Barta's bound for the Heisenberg model on a 15-site fragment of the simple cubic lattice

For 15 spins 1/2, H = Σ Sᵢ·Sⱼ over 18 bonds: 1–3, 2–3, 2–5, 3–4, 3–6, 4–7, 5–6, 6–7, 6–8, 8–10, 9–10, 9–12, 10–11, 10–13, 11–14, 12–13, 13–14, 13–15. Bound the lowest energy E with total Sᶻ = 1/2, and the step from E to the lowest energy with Sᶻ = 3/2.

Bounds are rounded outwards (lower ones down, upper ones up) unless marked “about”. Errors and the step's range come from the printed bounds.

Rotating the sublattice {3,5,7,8,9,11,13} by π about z (Marshall) makes every exchange element −1/2, so E ≥ min Hψ/ψ for any ψ > 0 on the 6435 configurations with 7 spins down. By Lieb–Mattis the ground state has spin (8 − 7)/2 = 1/2, so E is its energy. If a counts antiparallel bonds, ψ = 1 has Hψ/ψ = 4.5 − a. As a is at most 18 and averages 18×2×7×8/(15×14) = 48/5, −13.5 ≤ E ≤ −5.100.

Take ψ = tᵃ with t = 1.31. Exchanging an antiparallel bond's spins adds −½t^(the change in a) to the diagonal energy. The worst configuration at each a:
a | configurations | down spins of the worst | Hψ/ψ
18 | 1 | {3,5,7,8,9,11,13} | −4.5 − ½(4t⁻² + 2t⁻³ + 10t⁻⁴ + 2t⁻⁶) ≥ −8.006
17 | 4 | {1,2,4,6,9,11,13} | −4 − ½(7t⁻² + 2t⁻³ + 7t⁻⁴ + t⁻⁶) ≥ −7.772
16 | 10 | {3,4,5,8,9,11,13} | −3.5 − ½(t² + t⁻¹ + 7t⁻² + t⁻³ + 5t⁻⁴ + t⁻⁶) ≥ −7.950
15 | 52 | {1,4,5,8,9,11,13} | −3 − ½(t + 5 + 2t⁻² + t⁻³ + 5t⁻⁴ + t⁻⁶) ≥ −7.908
14 | 105 | {2,3,4,8,9,11,13} | −2.5 − ½(3t² + t + 1 + 2t⁻² + t⁻³ + 5t⁻⁴ + t⁻⁶) ≥ −7.983
13 | 302 | {1,5,6,7,9,11,13} | −2 − ½(4t² + t + 4t⁻² + t⁻³ + 3t⁻⁴) ≥ −7.985
12 | 518 | {2,3,4,8,11,12,13} | −1.5 − ½(4t² + t + 1 + t⁻¹ + 5t⁻²) ≥ −7.926
11 | 1058 | {1,5,6,7,11,12,13} | −1 − ½(5t² + t + 2 + t⁻¹ + 2t⁻²) ≥ −7.910
10 | 1231 | {2,3,4,8,10,12,13} | −0.5 − ½(6t² + 2t + 2) ≥ −7.959
9 | 1354 | {1,5,6,7,12,13,14} | −½(t⁴ + 6t² + 2t) ≥ −7.931
8 | 913 | {2,3,4,8,9,10,11} | 0.5 − ½(t⁶ + 6t² + t) ≥ −7.831
7 | 560 | {1,2,3,4,9,10,11} | 1 − ½(t⁶ + t⁴ + 5t²) ≥ −7.290
6 | 201 | {5…11} | 1.5 − ½(2t⁶ + 4t²) ≥ −6.987
5 | 90 | {1…5,9,12} | 2 − ½(3t⁴ + 2t²) ≥ −4.134
4 | 22 | {1,2,3,5,6,8,15} | 2.5 − ½(3t⁴ + t³) ≥ −3.042
3 | 10 | {1,9…14} | 3 − ½(t⁴ + 2t³) ≥ −0.721
2 | 2 | {2…8} | 3.5 − ½(t⁴ + t³) ≥ 0.903
1 | 2 | {1…7} | 4 − ½(t⁴) ≥ 2.527
So E ≥ −8.006. Raising t worsens the row a = 13, and lowering it a = 18. Numerically, those values of a hold 12% and 9.2% of the true state's weight.

For comparison, H is the sum of the stars of 2 and 4 bonds around {3,5,7,8,9,11,13}, with the minima −(2 + 2)/4 and −(4 + 2)/4, so E ≥ −5×1 − 2×1.5 = −8.

The eigenvector certifies −7.19382 ≤ E ≤ −7.19381. Barta's and Rayleigh's bounds, each optimized, with parameters counted after symmetry and errors relative to that upper end:
  tᵃ (1 parameter): −7.989 (11%) and −6.708 (6.8%)
  a factor per bond and site (11 parameters): −7.734 (7.5%) and −6.947 (3.4%)
  + pairs at distance 2 (20 parameters, 0.2 s): −7.487 (4.1%) and −7.078 (1.6%)
  + all pairs (32 parameters, 0.4 s): −7.408 (3.0%) and −7.176 (0.25%)
Rayleigh's best t is about 1.465, and at its unrounded value Barta's bound is about −12.7.

With 6 spins down, such functions give [−6.979, −6.7633]. So by them alone the step lies between −6.979 + 7.176 = 0.197 and −6.7633 + 7.408 = 0.6447. That sector's eigenvector certifies [−6.77232, −6.77231], and the two eigenvectors narrow the difference to [0.42149, 0.42151].